Lower bounds from smaller clusters, for charges (−4, +3, −2, +3) of masses (10, 5, 2, 1) in a plane

Four point charges move in a continuous plane, with H = Σ pᵢ²/2mᵢ + Σᵢ<ⱼ qᵢqⱼ/rᵢⱼ and ħ = 1. Particles 1 to 4 have charges −4, +3, −2, +3 and masses 10, 5, 2, 1. E is the bottom of the spectrum, at zero total momentum. Labels such as 12 name groups of particles. Bound E by splitting H.

Bounds are rounded outwards (lower ones down, upper ones up). Gaps, and percentages of them, come from the printed numbers.

If H is split into pieces, E is at least the sum of their ground energies. An attraction −g/r with kinetic energy νk²/2, where the momentum k is conjugate to the separation, has the ground energy −2g²/ν. An isolated pair has ν = 1/mᵢ + 1/mⱼ:
attracting pairs | g | ν | energy alone
12 | 12 | 0.3 | −960
14 | 12 | 1.1 | −261.8
23 | 6 | 0.7 | −720/7
34 | 6 | 1.5 | −48

Drop the repulsions (13, 24) and divide each particle's kinetic energy equally among its attractions. Rounded down, the pairs get ν₁₂ = 0.15; ν₁₄ = 0.55; ν₂₃ = 0.35; ν₃₄ = 0.75, so E ≥ −2[144/0.15 + 144/0.55 + 36/0.35 + 36/0.75] ≥ −2745.4. Better, particle 1 gives all to 12; 2 gives all to 12; 3 gives 0.75 to 23 and 0.25 to 34; 4 gives 0.75 to 14 and 0.25 to 34. Then ν₁₂ = 0.3; ν₁₄ = 0.75; ν₂₃ = ν₃₄ = 0.375, and E ≥ −2[144/0.3 + 144/0.75 + 2 × 36/0.375] = −1728.0.

At zero total momentum p₁ can be eliminated, and any combination Σcₙpₙ with cⱼ − cᵢ = 1 (and c₁ = 0) is conjugate to the separation of i and j. A semidefinite program picks
k₁₂ = p₂ + 0.41p₃ + 0.27p₄, ν₁₂ = 0.296
k₁₄ = 0.03p₂ + 0.17p₃ + p₄, ν₁₄ = 0.912
k₂₃ = −0.07p₂ + 0.93p₃ + 0.14p₄, ν₂₃ = 0.447
k₃₄ = −0.01p₂ − 0.48p₃ + 0.52p₄, ν₃₄ = 0.578
To three decimals, Σνk² is 0.299p₂² + 0.596p₃² + 1.099p₄² + 0.199p₂·p₃ + 0.2p₂·p₄ + 0.203p₃·p₄, and twice the kinetic energy is 0.3p₂² + 0.6p₃² + 1.1p₄² + 0.2p₂·p₃ + 0.2p₂·p₄ + 0.2p₃·p₄. Unrounded, the latter minus the former is positive semidefinite. So E ≥ −2[144/0.296 + 144/0.912 + 36/0.447 + 36/0.578] ≥ −1574.5.

A triple can also keep part of a repulsion. Each takes a positive part of the kinetic form, which fixes its three ν (rounded here, with their shares of the isolated values; the rest of each is spent in triples that lack that pair). Its energy is at least inf (hφ)/φ for its Hamiltonian h and any φ > 0 (Barta). Here log φ is a polynomial of 255 terms in compactified distances, and Bernstein expansions verify the infimum. With optimized shares:
124: potential −6.48/r₁₂ − 10.32/r₁₄ + 9/r₂₄, with ν₁₂ = 0.1613 (54%), ν₁₄ = 0.6364 (58%), ν₂₄ = 0.5916 (49%). Its pair 12 alone would have −520.6, and the triple is above −535.15.
123: potential −5.52/r₁₂ − 6/r₂₃ + 6.16/r₁₃, with ν₁₂ = 0.1387 (46%), ν₂₃ = 0.2781 (40%), ν₁₃ = 0.1248 (21%). Its pair 12 alone would have −439.4, and the triple is above −441.98.
134: potential −1.68/r₁₄ − 6/r₃₄ + 1.84/r₁₃, with ν₁₄ = 0.4408 (40%), ν₃₄ = 1.3109 (87%), ν₁₃ = 0.2684 (45%). Its pair 34 alone would have −54.92, and the triple is above −57.73.
No attraction goes to 234. So E ≥ −535.15 − 441.98 − 57.73 ≥ −1034.9.

From above, 200 correlated Gaussians give E ≤ −1018.5, in ball arithmetic. Relative to that energy:
pieces | E ≥ | gap | seconds
pairs, equal shares | −2745.4 | 170% | –
pairs, tuned shares | −1728.0 | 70% | –
pairs, mixed momenta | −1574.5 | 55% | 0.02
triples | −1034.9 | 1.6% | 120
Thus −1034.9 ≤ E ≤ −1018.5, from the row for triples. Triples close 97% of the gap that pairs leave.

The rest is uncertified. The triples' own trial energies add up to −1028.1, so up to about 41% of their gap comes from bounding them, and the rest from the splitting. With the repulsions dropped, the best triples would give about −1540. In the Gaussian state the repulsion is 73.6 (13) and 117 (24), or 34% of the pairs' gap of 556.0. Each triple's mean in that state exceeds its bound. The last column is the loss, relative to |E|, of the best splitting without that triple and its copies.
triple | mean | excess, over all copies | loss without it
124 | −528.26 | 6.89 | 22%
123 | −435.98 | 6.00 | 10%
134 | −54.32 | 3.41 | 2.2%

The relaxations' optimal ⟨1/r⟩, beside the Gaussian state's:
pairs | coupling | pairs' optimum | triples' optimum | Gaussians
12 | −12 | 162 | 160 | 159
13 | +8 | dropped | 11 | 9.20
14 | −12 | 52.6 | 17 | 13.9
23 | −6 | 53.7 | 12 | 9.45
24 | +9 | dropped | 15 | 13.0
34 | −6 | 41.5 | 17 | 15.7